Densest packings on the two-sublattice honeycomb lattice that avoid given separations

The infinite two-sublattice honeycomb lattice consists of the integer points (x, y) with x − y ≡ 1 (type A) or 2 (type B) mod 3, with metric R² = x² + xy + y². Each site has an occupation n = 0 or 1. Pairs fall into symmetry classes, and no two particles may form a pair of an excluded class.

class | R² | example | pairs per site
1 | 1 | (1,0) to (0,1), A–B | 3/2
3 | 4 | (1,0) to (−1,0), A–B | 3/2
4 | 7 | (−2,0) to (0,1), A–B | 3
6 | 12 | (−2,0) to (0,2), A–A | 3/2
6′ | 12 | (−1,0) to (1,2), B–B | 3/2

Bound the greatest density θ of this hard-core gas, over all configurations, when the excluded classes are {1, 4}, {1, 3, 4}, {1, 3, 4, 6} or {1, 3, 4, 6, 6′}.

An inequality that holds in every state of a small cluster can be averaged over all the cluster's symmetry images. That makes it a linear constraint on θ = ⟨n⟩ in any configuration, periodic or not. Below, a, b, c, … are the values on a cluster's sites, in order, and brackets give the classes of their pairs. In terms of the densities on each type of site, θ = (θ_A + θ_B)/2.

Excluding {1, 4}.
On the pair a (1,0), b (0,1) [types AB; excluded], ⟨(1−a)(1−b)⟩ = 1 − θ_A − θ_B ≥ 0. Hence θ ≤ 1/2.
With particles on type A and vacancies on type B, θ = 1/2 is attained.

Excluding {1, 3, 4}. The bound θ ≤ 1/2 still holds.
With the same packing, θ = 1/2 is attained.

Excluding {1, 3, 4, 6}. The bound θ ≤ 1/2 still holds.
With vacancies on type A and particles on type B, θ = 1/2 is attained.

Excluding {1, 3, 4, 6, 6′}.
On the 20-site cluster a (0,−2), b (2,−2), c (3,−2), d (0,−1), e (1,−1), f (3,−1), g (−2,0), k (−1,0), l (1,0), m (2,0), o (−1,1), p (0,1), r (2,1), s (3,1), t (−2,2), u (0,2), v (1,2), w (−2,3), β (−1,3), γ (1,3) [types BABABAABABABABBABABA], add these lines, whose means follow the arrows:
  −(b + f + g + o + u + γ) − 2w − 4(d + r) → −16θ_A
  2c − (e + m) − 2(a + k + p + s + t + v + β) → −14θ_B
  2(kp + pv) − (ce + cm + ek + mv) → 0, in a further class 2′, with R² = 3
  gw + wγ − 2lw → 0, in a further class 5, with R² = 9
  2(ac + cs) − (ev + km) − 2cp → 0, in a further class 5′, with R² = 9
  2(dβ + rt) + bv + fk − (ew + mw) − 2(co + cu) → 0, in a further class 7, with R² = 13
  2(ar + ds) + gv + kγ − 3(cg + cγ) → 0, in a further class 9, with R² = 19
Over 423 allowed states the least sum is −6, so 3 − 8θ_A − 7θ_B ≥ 0. With the constraints so far, θ ≤ 3/14.
On a cluster of 20 sites, optimized weights (not listed), checked on all 423 allowed states, give 7 − 15θ_A − 20θ_B ≥ 0. With the constraints so far, θ ≤ 1/5.
With particles only where 10x − y ≡ 1, 5, 10, 26 mod 30 (20-site cell), θ = 1/5 is attained.

excluded classes | sites in the largest cluster that the bound uses | upper bound | packing's density | gap relative to that density
{1, 4} | 2 | 1/2 | 1/2 | 0
{1, 3, 4} | 2 | 1/2 | 1/2 | 0
{1, 3, 4, 6} | 2 | 1/2 | 1/2 | 0
{1, 3, 4, 6, 6′} | 20 | 1/5 | 1/5 | 0